Building Bazley's bound for ¹A₁, ³A₁ and ³B₂ in CH₂⁶⁺ (isosceles triangle with apex angle 45°, R = 1 bohr)

Two electrons move in the continuum around fixed nuclei: H(1) and H(2) are each a distance R from C, at an angle of 45°, where R = 1. In atomic units Ĥ = h₁ + h₂ + 1/r₁₂, with h = −∇²/2 − 1/r_H(1) − 6/r_C − 1/r_H(2). Energies omit the nuclear repulsion, 1/0.765 + 2·6/1 ≈ 13.307. The point group is C2v, with H(1) at (0, 0.38, −0.69), C at (0, 0, 0.23) and H(2) at (0, −0.38, −0.69). In each of the sectors ¹A₁ (totally symmetric), ³A₁ and ³B₂ (transforming like y), the levels are E₀ ≤ E₁ ≤ …, with each multiplet counted once. Which configurations carry the lower bound on E₀?

Bounds are rounded outwards (lower ones down, upper ones up). Gaps and percentages come from the printed numbers.

The states of h below −1.56 are counted by the eigenvalues above 1 of its Birman–Schwinger kernel. Expanding that in 1950 Sturmians, with a bound on the rest, shows that eigenvalue number 31 is at most 0.937, so there are only 30: 13×a₁ + 7×b₂ + 7×b₁ + 3×a₂. Gaussian orbitals |i⟩ approximate those, and 7×a₁ + 4×b₂ + 3×b₁ + a₂ more, marked °, allow for correlation. Bounds on their residuals prove h ≥ Σ eᵢ|i⟩⟨i| − 1.56(1 − P), where P projects on all 45. These are the main ones used below, with their radius about the centre of charge, their mean inverse distance from each kind of centre (which shows where they sit) and their e:

orbital | √⟨r²⟩ | ⟨1/r_H(1)⟩ | ⟨1/r_C⟩ | e
1a₁ | 0.366 | 1.01 | 6.00 | −20.011
2a₁ | 0.804 | 1.67 | 1.50 | −7.512
1b₂ | 0.866 | 1.03 | 1.54 | −6.403
3a₁ | 1.1 | 0.68 | 1.57 | −5.834
4a₁ | 1.3 | 1.13 | 1.03 | −3.939
2b₂ | 1.4 | 1.07 | 0.91 | −3.771
5a₁ | 1.8 | 0.76 | 0.76 | −3.370
3b₂ | 1.9 | 0.58 | 0.74 | −3.061
7a₁ | 2.2 | 0.44 | 0.74 | −2.832
8a₁ | 2.7 | 0.60 | 0.55 | −2.152
4b₂ | 2.4 | 0.56 | 0.52 | −2.082
11a₁ | 3.2 | 0.44 | 0.45 | −1.916
7b₂ | 3.4 | 0.36 | 0.44 | −1.787
13a₁ | 3.7 | 0.29 | 0.43 | −1.678
14a₁° | 1.9 | 0.98 | 1.13 | −0.963
8b₂° | 1.9 | 0.97 | 1.13 | −0.749
9b₂° | 1.7 | 1.63 | 1.01 | −0.341
16a₁° | 1.9 | 0.90 | 1.26 | −0.258
19a₁° | 0.58 | 1.17 | 4.72 | 8.625
11b₂° | 0.59 | 0.99 | 4.28 | 9.787
20a₁° | 0.55 | 0.97 | 9.31 | 14.204

Without repulsion a configuration has its bare energy, the sum of its e. A state with an electron outside P is only known to lie above −20.011 − 1.56 = −21.571, a ceiling on every bound from these orbitals. Bazley's projection restores part of the repulsion: by Cauchy–Schwarz, 1/r₁₂ is at least the operator that is (Q r₁₂ Q)⁻¹ on a set Q of configurations and 0 elsewhere, so that replacement lowers every level. A bound is set either by an eigenvalue of the matrix inside Q or by something left outside. Q starts from the lowest configuration. Each later step adds the lowest one outside if that holds the bound down, and otherwise the one that gains most at that step. The first few give a certificate: with their bare energies D on a diagonal and a rounded matrix M ≥ Q r₁₂ Q, completing squares in D + M⁻¹ − x leaves as many negative ones as there are eigenvalues below x. That is done with the exact M⁻¹ and shown rounded, without terms under 0.0005, and rounding M and x can leave it a little below the table's row for the same configurations. The conclusions use each table's last row, and not these short certificates.

¹A₁ has 20·21/2 (a₁⊗a₁) + 11·12/2 (b₂⊗b₂) + 10·11/2 (b₁⊗b₁) + 4·5/2 (a₂⊗a₂) = 341 configurations. From above, 128 correlated Gaussians give −36.4232, which leaves 3.5988 to recover from bare (1a₁)².

added to Q | its bare energy | bound set by | E₀ ≥ | recovered
(1a₁)² | −20.011 − 20.011 = −40.022 | Q's matrix | −37.282 | 76.1%
1a₁ 20a₁° | −20.011 + 14.204 = −5.807 | Q's matrix | −37.225 | 77.7%
1a₁ 3a₁ | −20.011 − 5.834 = −25.845 | Q's matrix | −37.154 | 79.7%
1a₁ 2a₁ | −20.011 − 7.512 = −27.523 | Q's matrix | −37.118 | 80.7%
1a₁ 16a₁° | −20.011 − 0.258 = −20.269 | Q's matrix | −37.098 | 81.2%
1a₁ 7a₁ | −20.011 − 2.832 = −22.843 | Q's matrix | −37.069 | 82.1%
1a₁ 13a₁ | −20.011 − 1.678 = −21.689 | Q's matrix | −37.041 | 82.8%
all 341 |  | Q's matrix | −36.675 | 93.0%

For the first three, with x = −37.162:

rows of M | rows of M⁻¹, to four decimals | diagonal of D + M⁻¹ − x
0.366  −0.058  −0.086 | 2.8739  0.4478  0.3011 | 0.0139
−0.058  0.418  −0.068 | 0.4478  2.4912  0.2255 | 33.8462
−0.086  −0.068  0.922 | 0.3011  0.2255  1.1293 | 12.4463

The quadratic form is about 33.846(v₂ + 0.013v₁ + 0.007v₃)² + 12.445(v₃ + 0.024v₁)² + 0.0009v₁². Outside Q nothing is below 1a₁ 2a₁ at −27.523, so E₀ ≥ −37.162, against the table's −37.154.

³A₁ has 20·19/2 (a₁⊗a₁) + 11·10/2 (b₂⊗b₂) + 10·9/2 (b₁⊗b₁) + 4·3/2 (a₂⊗a₂) = 296 configurations. From above, 256 correlated Gaussians give −26.2948, which leaves 1.2282 to recover from bare 1a₁ 2a₁.

added to Q | its bare energy | bound set by | E₀ ≥ | recovered
1a₁ 2a₁ | −20.011 − 7.512 = −27.523 | Q's matrix | −26.443 | 87.9%
1a₁ 4a₁ | −20.011 − 3.939 = −23.950 | Q's matrix | −26.416 | 90.1%
1a₁ 5a₁ | −20.011 − 3.370 = −23.381 | Q's matrix | −26.402 | 91.3%
1a₁ 14a₁° | −20.011 − 0.963 = −20.974 | Q's matrix | −26.393 | 92.0%
1a₁ 8a₁ | −20.011 − 2.152 = −22.163 | Q's matrix | −26.379 | 93.1%
1a₁ 19a₁° | −20.011 + 8.625 = −11.386 | Q's matrix | −26.372 | 93.7%
1a₁ 11a₁ | −20.011 − 1.916 = −21.927 | Q's matrix | −26.366 | 94.2%
all 296 |  | Q's matrix | −26.309 | 98.8%

For the first three, with x = −26.403:

rows of M | rows of M⁻¹, to four decimals | diagonal of D + M⁻¹ − x
0.926  −0.202  −0.166 | 1.1312  0.1561  0.0960 | 0.0112
−0.202  1.372  0.149 | 0.1561  0.7574  −0.0507 | 3.2104
−0.166  0.149  1.714 | 0.0960  −0.0507  0.5971 | 3.6191

The quadratic form is about 3.619(v₃ + 0.027v₁ − 0.014v₂)² + 3.210(v₂ + 0.049v₁)² + 0.0009v₁². Outside Q nothing is below 1a₁ 3a₁ at −25.845, so E₀ ≥ −26.403, against the table's −26.402.

³B₂ has 20·11 (a₁⊗b₂) + 10·4 (b₁⊗a₂) = 260 configurations. From above, 128 correlated Gaussians give −25.0873, which leaves 1.3267 to recover from bare 1a₁ 1b₂.

added to Q | its bare energy | bound set by | E₀ ≥ | recovered
1a₁ 1b₂ | −20.011 − 6.403 = −26.414 | Q's matrix | −25.262 | 86.8%
1a₁ 3b₂ | −20.011 − 3.061 = −23.072 | Q's matrix | −25.231 | 89.2%
1a₁ 2b₂ | −20.011 − 3.771 = −23.782 | Q's matrix | −25.219 | 90.1%
1a₁ 8b₂° | −20.011 − 0.749 = −20.760 | Q's matrix | −25.208 | 90.9%
1a₁ 7b₂ | −20.011 − 1.787 = −21.798 | Q's matrix | −25.194 | 92.0%
1a₁ 9b₂° | −20.011 − 0.341 = −20.352 | Q's matrix | −25.184 | 92.7%
1a₁ 11b₂° | −20.011 + 9.787 = −10.224 | Q's matrix | −25.174 | 93.5%
all 260 |  | Q's matrix | −25.104 | 98.7%

For the first three, with x = −25.221:

rows of M | rows of M⁻¹, to four decimals | diagonal of D + M⁻¹ − x
0.868  −0.227  −0.137 | 1.2082  0.1465  0.1131 | 0.0152
−0.227  1.810  0.080 | 0.1465  0.5717  −0.0189 | 2.7207
−0.137  0.080  1.360 | 0.1131  −0.0189  0.7478 | 2.1868

The quadratic form is about 2.721(v₂ + 0.054v₁ − 0.007v₃)² + 2.187(v₃ + 0.052v₁)² + 0.0014v₁². Outside Q nothing is below 1a₁ 4b₂ at −22.093, so E₀ ≥ −25.221, against the table's −25.219.

Taking out of the full Q every configuration with an orbital of one symmetry lowers the bounds by:

orbitals | ¹A₁ | ³A₁ | ³B₂
a₁ | 3.347 (to bare (1a₁)²) | 1.214 (to bare 1a₁ 2a₁) | 1.310 (to bare 1a₁ 1b₂)
b₂ | 0.059 | 0.007 | 1.310 (to bare 1a₁ 1b₂)
b₁ | 0.055 | 0.006 | 0.007
a₂ | under 0.001 | under 0.001 | 0.007

The full bounds took 35 s. In the vector that attains each (uncertified), the slack comes from the projected repulsion and from replacing h by e. Those two parts reach from the unrounded bound up to that vector's own true energy, and so need not add up to the gap to the Gaussians' upper bound. That gap is also given relative to the ionization energy (the ion's ground energy, from a separate trial function, less this level's upper bound: −20.006 + 36.423 = 16.417 for ¹A₁, −20.006 + 26.294 = 6.288 for ³A₁, −20.006 + 25.087 = 5.081 for ³B₂).

sector | leading weights | true − projected repulsion | ⟨h₁ + h₂⟩ − bare | gap
¹A₁ | (1a₁)² 0.994, 1a₁ 3a₁ 0.0016, 1a₁ 2a₁ 0.0013 | 3.5008 − 3.2501 = 0.2507 | 0.0157 | 0.2518 (1.5%)
³A₁ | 1a₁ 2a₁ 0.988, 1a₁ 4a₁ 0.0050, 1a₁ 3a₁ 0.0026 | 1.1778 − 1.1707 = 0.0071 | 0.0077 | 0.0142 (0.23%)
³B₂ | 1a₁ 1b₂ 0.983, 1a₁ 3b₂ 0.0078, 1a₁ 2b₂ 0.0057 | 1.2591 − 1.2492 = 0.0099 | 0.0081 | 0.0167 (0.33%)